Building Bazley's bound for ¹Σg⁺, ³Σu⁺ and ¹Σu⁺ in two electrons on three charges 3/2 (line, R = 2 bohr)

Two electrons move in the continuum around fixed point charges: X(1), X(2) and X(3) lie on a line in that order, with spacing R, where R = 2. In atomic units Ĥ = h₁ + h₂ + 1/r₁₂, with h = −∇²/2 − (3/2)/r_X(1) − (3/2)/r_X(2) − (3/2)/r_X(3). Energies omit the Coulomb energy among the centres, 2·(9/4)/2 + (9/4)/4 = 2.8125. The point group is D∞h, of whose rotations about the z axis only multiples of 45° are used to sort the states. In each of the sectors ¹Σg⁺ (totally symmetric), ³Σu⁺ (transforming like z) and ¹Σu⁺, the levels are E₀ ≤ E₁ ≤ …, with each multiplet counted once. Which configurations carry the lower bound on E₀?

Bounds are rounded outwards (lower ones down, upper ones up). Gaps and percentages come from the printed numbers.

The states of h below −0.464 are counted by the eigenvalues above 1 of its Birman–Schwinger kernel. Expanding that in 1518 Sturmians, with a bound on the rest, shows that eigenvalue number 32 is at most 0.979, so there are only 31: 6×σg + 5×σu + 4×πu + 2×πg + 2×δg + δu + φu. Gaussian orbitals |i⟩ approximate those, and πg + πu + σg + σu more, marked °, allow for correlation. Bounds on their residuals prove h ≥ Σ eᵢ|i⟩⟨i| − 0.464(1 − P), where P projects on all 37. These are the main ones used below, with their radius about the centre of charge, their mean inverse distance from each kind of centre (which shows where they sit) and their e:

orbital | √⟨r²⟩ | ⟨1/r_X(1)⟩ | ⟨1/r_X(2)⟩ | e
1σg | 1.31 | 0.59 | 1.34 | −2.6936
1σu | 2.10 | 0.91 | 0.55 | −2.2534
2σg | 2.10 | 0.86 | 0.84 | −1.9549
1πu | 2.21 | 0.41 | 0.58 | −1.3885
3σg | 3.0 | 0.37 | 0.48 | −1.1148
1πg | 3.0 | 0.41 | 0.40 | −1.0442
2σu | 3.5 | 0.42 | 0.44 | −0.9764
3σu | 3.4 | 0.45 | 0.38 | −0.8441
4σu | 6.1 | 0.23 | 0.24 | −0.5556
7σg° | 3.1 | 0.59 | 1.38 | −0.1992
6σu° | 3.8 | 0.69 | 0.60 | −0.1843

Without repulsion a configuration has its bare energy, the sum of its e. A state with an electron outside P is only known to lie above −2.6936 − 0.464 = −3.1576, a ceiling on every bound from these orbitals. Bazley's projection restores part of the repulsion: by Cauchy–Schwarz, 1/r₁₂ is at least the operator that is (Q r₁₂ Q)⁻¹ on a set Q of configurations and 0 elsewhere, so that replacement lowers every level. A bound is set either by an eigenvalue of the matrix inside Q or by something left outside. Q starts from the lowest configuration. Each later step adds the lowest one outside if that holds the bound down, and otherwise the one that gains most at that step. The first few give a certificate: with their bare energies D on a diagonal and a rounded matrix M ≥ Q r₁₂ Q, completing squares in D + M⁻¹ − x leaves as many negative ones as there are eigenvalues below x. That is done with the exact M⁻¹ and shown rounded, without terms under 0.0005, and rounding M and x can leave it a little below the table's row for the same configurations. The conclusions use each table's last row, and not these short certificates.

¹Σg⁺ has 7·8/2 (σg⊗σg) + 6·7/2 (σu⊗σu) + 5·6/2 (πu⊗πu) + 3·4/2 (πg⊗πg) + 2·3/2 (δg⊗δg) + 1·2/2 (δu⊗δu) + 1·2/2 (φu⊗φu) = 75 configurations. From above, 256 correlated Gaussians give −4.7088, which leaves 0.6784 to recover from bare (1σg)².

added to Q | its bare energy | bound set by | E₀ ≥ | recovered
(1σg)² | −2.6936 − 2.6936 = −5.3872 | Q's matrix | −4.7819 | 89.2%
1σg 2σg | −2.6936 − 1.9549 = −4.6485 | Q's matrix | −4.7716 | 90.7%
(1σu)² | −2.2534 − 2.2534 = −4.5068 | Q's matrix | −4.7638 | 91.9%
1σg 3σg | −2.6936 − 1.1148 = −3.8084 | Q's matrix | −4.7573 | 92.9%
(2σg)² | −1.9549 − 1.9549 = −3.9098 | Q's matrix | −4.7538 | 93.4%
(1πu)² | −1.3885 − 1.3885 = −2.7770 | Q's matrix | −4.7507 | 93.8%
1σg 7σg° | −2.6936 − 0.1992 = −2.8928 | Q's matrix | −4.7490 | 94.1%
all 75 |  | Q's matrix | −4.7317 | 96.6%

For the first three, with x = −4.765:

rows of M | rows of M⁻¹, to four decimals | diagonal of D + M⁻¹ − x
1.653  −0.534  0.415 | 0.6663  0.1439  −0.0591 | 0.0441
−0.534  2.120  −0.859 | 0.1439  0.5761  0.1683 | 0.6926
0.415  −0.859  2.586 | −0.0591  0.1683  0.4521 | 0.7103

The quadratic form is about 0.710(v₃ − 0.083v₁ + 0.237v₂)² + 0.653(v₂ + 0.242v₁)² + 0.0010v₁². Outside Q nothing is below (2σg)² at −3.9098, so E₀ ≥ −4.765, against the table's −4.7638.

³Σu⁺ has 7·6 (σg⊗σu) + 5·3 (πu⊗πg) + 2·1 (δg⊗δu) = 59 configurations. From above, 256 correlated Gaussians give −4.5433, which leaves 0.4037 to recover from bare 1σg 1σu.

added to Q | its bare energy | bound set by | E₀ ≥ | recovered
1σg 1σu | −2.6936 − 2.2534 = −4.9470 | Q's matrix | −4.5753 | 92.1%
1σu 2σg | −2.2534 − 1.9549 = −4.2083 | Q's matrix | −4.5612 | 95.6%
1σg 2σu | −2.6936 − 0.9764 = −3.6700 | Q's matrix | −4.5577 | 96.4%
2σg 2σu | −1.9549 − 0.9764 = −2.9313 | Q's matrix | −4.5556 | 97.0%
1σg 4σu | −2.6936 − 0.5556 = −3.2492 | Q's matrix | −4.5550 | 97.1%
2σg 6σu° | −1.9549 − 0.1843 = −2.1392 | Q's matrix | −4.5544 | 97.3%
2σg 4σu | −1.9549 − 0.5556 = −2.5105 | Q's matrix | −4.5537 | 97.4%
all 59 |  | Q's matrix | −4.5497 | 98.4%

For the first three, with x = −4.56:

rows of M | rows of M⁻¹, to four decimals | diagonal of D + M⁻¹ − x
2.70  −0.79  −0.35 | 0.4007  0.0876  0.0360 | 0.0137
−0.79  3.53  0.20 | 0.0876  0.3034  −0.0088 | 0.6551
−0.35  0.20  3.41 | 0.0360  −0.0088  0.2975 | 1.1875

The quadratic form is about 1.187(v₃ + 0.030v₁ − 0.007v₂)² + 0.655(v₂ + 0.134v₁)² + 0.0008v₁². Outside Q nothing is below 1σg 3σu at −3.5377, so E₀ ≥ −4.56, against the table's −4.5577.

¹Σu⁺ has 7·6 (σg⊗σu) + 5·3 (πu⊗πg) + 2·1 (δg⊗δu) = 59 configurations. From above, 256 correlated Gaussians give −4.3412, which leaves 0.6058 to recover from bare 1σg 1σu.

added to Q | its bare energy | bound set by | E₀ ≥ | recovered
1σg 1σu | −2.6936 − 2.2534 = −4.9470 | Q's matrix | −4.4095 | 88.7%
1σg 2σu | −2.6936 − 0.9764 = −3.6700 | Q's matrix | −4.3943 | 91.2%
1σu 2σg | −2.2534 − 1.9549 = −4.2083 | Q's matrix | −4.3878 | 92.3%
1σu 3σg | −2.2534 − 1.1148 = −3.3682 | Q's matrix | −4.3845 | 92.9%
1σg 4σu | −2.6936 − 0.5556 = −3.2492 | Q's matrix | −4.3813 | 93.4%
1σg 6σu° | −2.6936 − 0.1843 = −2.8779 | Q's matrix | −4.3784 | 93.9%
1πu 1πg | −1.3885 − 1.0442 = −2.4327 | Q's matrix | −4.3762 | 94.2%
all 59 |  | Q's matrix | −4.3667 | 95.8%

For the first three, with x = −4.389:

rows of M | rows of M⁻¹, to four decimals | diagonal of D + M⁻¹ − x
1.861  −0.492  −0.424 | 0.5871  0.0727  0.1340 | 0.0291
−0.492  3.344  0.341 | 0.0727  0.3144  −0.0457 | 1.0334
−0.424  0.341  1.673 | 0.1340  −0.0457  0.6410 | 0.8217

The quadratic form is about 1.033(v₂ + 0.070v₁ − 0.044v₃)² + 0.820(v₃ + 0.167v₁)² + 0.0010v₁². Outside Q nothing is below 1σg 3σu at −3.5377, so E₀ ≥ −4.389, against the table's −4.3878.

Taking out of the full Q every configuration with an orbital of one symmetry lowers the bounds by:

orbitals | ¹Σg⁺ | ³Σu⁺ | ¹Σu⁺
σg | 0.6555 (to bare (1σg)²) | 0.3973 (to bare 1σg 1σu) | 0.5803 (to bare 1σg 1σu)
σu | 0.0139 | 0.3973 (to bare 1σg 1σu) | 0.5803 (to bare 1σg 1σu)
πu | 0.0105 | 0.0017 | 0.0083
πg | 0.0011 | 0.0017 | 0.0083
δg | under 0.0001 | under 0.0001 | under 0.0001
δu | under 0.0001 | under 0.0001 | under 0.0001
φu | under 0.0001 | unused | unused

The full bounds took 30 s. In the vector that attains each (uncertified), the slack comes from the projected repulsion and from replacing h by e. Those two parts reach from the unrounded bound up to that vector's own true energy, and so need not add up to the gap to the Gaussians' upper bound. That gap is also given relative to the ionization energy (the ion's ground energy, from a separate trial function, less this level's upper bound: −2.693 + 4.708 = 2.015 for ¹Σg⁺, −2.693 + 4.543 = 1.850 for ³Σu⁺, −2.693 + 4.341 = 1.648 for ¹Σu⁺).

sector | leading weights | true − projected repulsion | ⟨h₁ + h₂⟩ − bare | gap
¹Σg⁺ | (1σg)² 0.881, 1σg 2σg 0.080, (1σu)² 0.032 | 0.5845 − 0.5556 = 0.0289 | 0.0017 | 0.0229 (1.1%)
³Σu⁺ | 1σg 1σu 0.974, 1σu 2σg 0.023, 1σg 2σu 0.0015 | 0.3824 − 0.3765 = 0.0059 | 0.0015 | 0.0064 (0.35%)
¹Σu⁺ | 1σg 1σu 0.955, 1σu 2σg 0.030, 1σg 2σu 0.010 | 0.5727 − 0.5383 = 0.0344 | 0.0018 | 0.0255 (1.5%)